Weighted Anderson clusters for the spin-(½, ½, ½, ½, 1) Heisenberg kagome strip

Each cell n ∈ ℤ has spins aₙ, bₙ, cₙ, dₙ and fₙ of lengths ½, ½, ½, ½ and 1 (ħ = 1), and

H = Σₙ [aₙ·cₙ + bₙ·cₙ + cₙ·dₙ + cₙ·fₙ + 2 (aₙ·dₙ + bₙ·fₙ) + 0.5 (dₙ·aₙ₊₁ + fₙ·bₙ₊₁)].

Bound the ground-state energy per cell, e, by sharing each coupling among its copies in a finite cluster, equally and then optimally.

Gaps come from the printed, rounded bounds.

If the translates of K add up to H, then e is at least K's lowest level. All bounds are verified and rounded outwards. On the consecutive sites d₁, f₁, a₂, b₂, c₂, d₂, f₂ (written d₁…f₂), equal shares give

K = a₂·c₂ + b₂·c₂ + c₂·d₂ + c₂·f₂ + 2 (a₂·d₂ + b₂·f₂) + (1/2) (d₁·a₂ + f₁·b₂).

The sectors of K begin at −4.341 for total spin ½ (19 multiplets), −4.3443 for 3/2 (24), −3.404 for 5/2 (16), −0.756 for 7/2 (6) and 3.125 for 9/2 (1). So e ≥ −4.345.

On f₁…b₃, equal shares give

K = a₂·c₂ + b₂·c₂ + c₂·d₂ + c₂·f₂ + 2 (a₂·d₂ + b₂·f₂) + (1/2) d₂·a₃ + (1/4) (f₁·b₂ + f₂·b₃).

The lowest sectors of K begin at −4.347 for total spin 0 (19 multiplets), −4.351 for 1 (43), −4.308 for 2 (40) and −3.244 for 3 (22). So e ≥ −4.351.

The lowest multiplet has ⟨f₁·b₂⟩ = −0.23 and ⟨f₂·b₃⟩ = −0.34. To first order, moving part of a positive coupling to a copy with a higher mean raises the level. Optimizing and rounding gives

K = a₂·c₂ + b₂·c₂ + c₂·d₂ + c₂·f₂ + 2 a₂·d₂ + 2 b₂·f₂ + 0.5 d₂·a₃ + (5/12) f₁·b₂ + (1/12) f₂·b₃.

The lowest sectors of K begin at −4.339 for total spin 0, −4.3421 for 1, −4.319 for 2 and −3.346 for 3. So e ≥ −4.343.

Matrix-product states of bond dimension χ give e ≤ −3.087 (χ = 2), −3.921 (χ = 4), −4.291 (χ = 8), −4.3001 (χ = 16) and −4.3002 (χ = 32 to 48). For 11 of the 24 clusters tried, picked by their results, the table has the lower bound with equal shares, that level's total spin, and the bound with optimized shares. A gap is the distance to −4.3002 as a fraction of |e| ≈ 4.3002.

cluster | spins | states | equal shares | total spin | gap | optimized | gap | time
d₁…f₂ | 7 | 288 | −4.345 | 3/2 | 1.0% | −4.345 | 1.0% | 0.02 s
a₁…c₂ | 8 | 384 | −5.017 | ½ | 17% | −4.396 | 2.2% | 0.06 s
b₁…d₂ | 8 | 384 | −4.958 | ½ | 15% | −4.413 | 2.6% | 0.07 s
c₁…f₂ | 8 | 576 | −4.487 | 1 | 4.3% | −4.343 | 1.0% | 0.08 s
d₁…a₃ | 8 | 576 | −4.343 | 1 | 1.0% | −4.343 | 1.0% | 0.03 s
f₁…b₃ | 8 | 576 | −4.351 | 1 | 1.2% | −4.343 | 1.0% | 0.06 s
d₁…b₃ | 9 | 1152 | −4.350 | ½ | 1.2% | −4.342 | 0.97% | 0.07 s
a₁…f₂ | 10 | 2304 | −4.355 | 0 | 1.3% | −4.340 | 0.93% | 0.4 s
b₁…b₃ | 11 | 4608 | −4.524 | ½ | 5.2% | −4.324 | 0.55% | 0.4 s
f₁…a₄ | 12 | 13824 | −4.323 | 3/2 | 0.53% | −4.3059 | 0.13% | 2 s
a₁…c₃ | 13 | 18432 | −4.760 | ½ | 11% | −4.3078 | 0.18% | 3 s

So −4.3059 ≤ e ≤ −4.3002. The lower bound comes from the row f₁…a₄, whose shares are listed below. The cluster b₁…d₂, which cuts a₁·c₁, a₁·d₁, f₀·b₁ on the left and c₂·f₂, b₂·f₂, d₂·a₃ on the right, leaves an optimized gap of 0.1128, which is 2.6 times the 0.0428 of f₁…b₃, which cuts c₁·f₁, b₁·f₁, d₁·a₂ on the left and a₃·c₃, b₃·c₃, a₃·d₃, b₃·f₃ on the right. On a₁…f₂ optimizing gains 0.015. With the rest kept equal, reweighting aₙ·cₙ, bₙ·cₙ, cₙ·dₙ and cₙ·fₙ alone recovers 99.9% of the unrounded gain; aₙ·dₙ and bₙ·fₙ alone, 99.8% (separate gains need not add up).

On f₁…a₄, the rounded shares below, listed from left to right, prove e ≥ −4.3059. At the optimum, some state of the lowest level gives all copies of a term one mean. The means are uncertified.

term | copies' means at equal shares | new shares | common mean at the optimum | trial state
aₙ·cₙ | −0.003, −0.01 | 0.44, 0.56 | −0.007 | −0.001
bₙ·cₙ | 0.25, 0.25 | 1.19, −0.19 | 0.247 | 0.247
cₙ·dₙ | 0.002, 0.001 | 0.44, 0.56 | 0.003 | −0.001
cₙ·fₙ | −0.98, −1.00 | 0.97, 0.03 | −0.986 | −0.990
aₙ·dₙ | −0.75, −0.72 | 0.28, 1.72 | −0.739 | −0.742
bₙ·fₙ | −0.96, −0.99 | 1.6, 0.4 | −0.982 | −0.984
dₙ·aₙ₊₁ | −0.06, −0.13 | 0.27, 0.23 | −0.066 | −0.055
fₙ·bₙ₊₁ | −0.26, −0.16 | 0.25, 0.25 | −0.174 | −0.153

With coupling J on dₙ·aₙ₊₁ and fₙ·bₙ₊₁, the cluster f₁…b₃ has these rounded best shares. The upper bounds use χ ≤ 16.

J | equal-share bound | shares of fₙ·bₙ₊₁ | e ≥ | e ≤
0.25 | −4.275 | 0.2, 0.05 | −4.2721 | −4.2621
0.75 | −4.484 | 0.6, 0.15 | −4.465 | −4.366
1 | −4.672 | 0.75, 0.25 | −4.641 | −4.462
1.5 | −5.189 | 1.25, 0.25 | −5.130 | −4.752